A ±J spin glass on the triangular lattice, repeating every 16 sites

The infinite triangular lattice consists of the integer points (x, y), with metric R² = x² + xy + y². Spins σ = ±1 have H = −Σ J σσ′, with bonds on the pairs at R² = 1. The couplings have periods (4,0) and (0,4). Counting x from 0 along each row, the rows y = 0 to 3 of a cell are abcd, efgh, ijkl, mnop. Two letters name a bond, which may cross into the next cell. Unless listed, J = 1.

Sample 1: J = −1 on ad, bc, bf, cf, cg, co, dh, dm, ei, fi, gh, gj, hk, ij, il, jm, mn, mp.
Sample 2: J = −1 on ab, ad, am, an, be, bn, bo, cd, cf, ef, ei, fj, gj, ij, im, jn, ko.
Sample 3: J = −1 on ad, ah, an, be, co, cp, dm, dp, ei, el, hk, hl, im, jm, jn, kn, ko.
Sample 4: J = −1 on be, bo, cd, cf, cp, dh, dm, dp, ei, gj, hk, il, jm, jn, kl, lo, lp.

Bound each sample's ground-state energy per cell, E₀, over all configurations of the infinite lattice.

Per cell, E = −S + 2W, where S is the sum of the strengths |J|, and W is that sum over the broken (positive) terms. A loop with a negative product of J is frustrated: it must break a bond. If such loops are weighted so that those through each term add to at most its strength, their total weight is at most W. Those tried here repeat no letter, and loops must close in the infinite lattice.

Sample 1 has S = 48. Its shortest candidates have 3 terms (amn, bcf, bef, cdg, cop, fgj, gjk, hkl, ilp, imp), and the best weights give W ≥ 7. Breaking am, bf, cd, co, gj, hk, ip in every cell would pay for these, but gives admn no break. Allowing up to 4, 5, 6, 7 terms (34, 86, 212, 556 candidates) gives 8, 64/7, 97/10, 10.
The certificate puts weight 1 on bcf, cop, cdg, fgj, ilp, ehgkl, hknol, abokjm, aebnmdh, adpmijn. So E₀ ≥ −48 + 2·10 = −28.
Setting σ = +1 only on c, d, i, p breaks bf, dg, gh, gj, hk, im, jm, lp, mn, op, so W = 10 and E₀ = −28. The shortest loops proved 70% of W. A ground state can break terms with spare strength only at zero density, and here these are ef, ei, fi.

Sample 2 has S = 48. Its shortest candidates have 3 terms (abn, adh, bcf, bco, cdg, cdp, cfg, eil, gjk, imp, jkn, jmn, klo, kno), and the best weights give W ≥ 10. Breaking ab, ad, bc, cg, cp, ei, im, jk, jm, ko in every cell would pay for these, but gives aebn no break. Allowing up to 4, 5 terms (40, 96 candidates) gives 21/2, 11.
The certificate puts weight 1 on abn, bco, cfg, cdp, eil, gjk, imp, jmn, klo, ahdm, adghe. So E₀ ≥ −48 + 2·11 = −26.
Setting σ = +1 only on a, e, j breaks ah, bn, bo, cd, cf, eh, el, im, jk, jm, ko, so W = 11 and E₀ = −26. The shortest loops proved 91% of W. Strength is spare on be, bf, ef, fi, fj, hk, hl, ij, kn, lp, no, op.

Sample 3 has S = 48. Its shortest candidates have 3 terms (abe, abn, aeh, amn, bco, bef, efi, ghk, imp, klo), and the best weights give W ≥ 7. Breaking ae, an, bc, ef, gh, im, kl in every cell would pay for these, but gives bfco no break. Allowing up to 4, 5 terms (30, 84 candidates) gives 8, 9.
The certificate puts weight 1 on aeh, amn, efi, ghk, klo, bfco, ilpm, bcpon, dmjip. So E₀ ≥ −48 + 2·9 = −30.
Setting σ = −1 only on a, b, i, l, m, n, o, p breaks ae, an, bc, bf, fi, hk, ij, im, kl, so W = 9 and E₀ = −30. The shortest loops proved 78% of W. Strength is spare on ab, ad, be, cd, cg, dg, dh, el, fg, fj, gj, hl, jk, jn, kn.

Sample 4 has S = 48. Its shortest candidates have 3 terms (abe, adh, adm, bcf, bco, bef, bno, cdg, cdp, cfg, cop, dgh, efi, fgj, ghk, gjk, ijm, jkn), and the best weights give W ≥ 11.
The certificate puts weight 1 on abe, adm, bno, bcf, cop, cdg, efi, fgj, ghk, ijm, jkn. So E₀ ≥ −48 + 2·11 = −26.
Setting σ = −1 only on a, b, c, e, f, g, h, l, and reversing all spins with each step of (0,4), breaks ad, be, bo, cf, cp, dg, fi, fj, gk, jm, jn, so W = 11 and E₀ = −26. Strength is spare on ah, an, dh, dp, eh, el, hl, il, ip, kl, ko, lo, lp, mn, mp.

All this took 0.4 s, with the cell's loops already listed.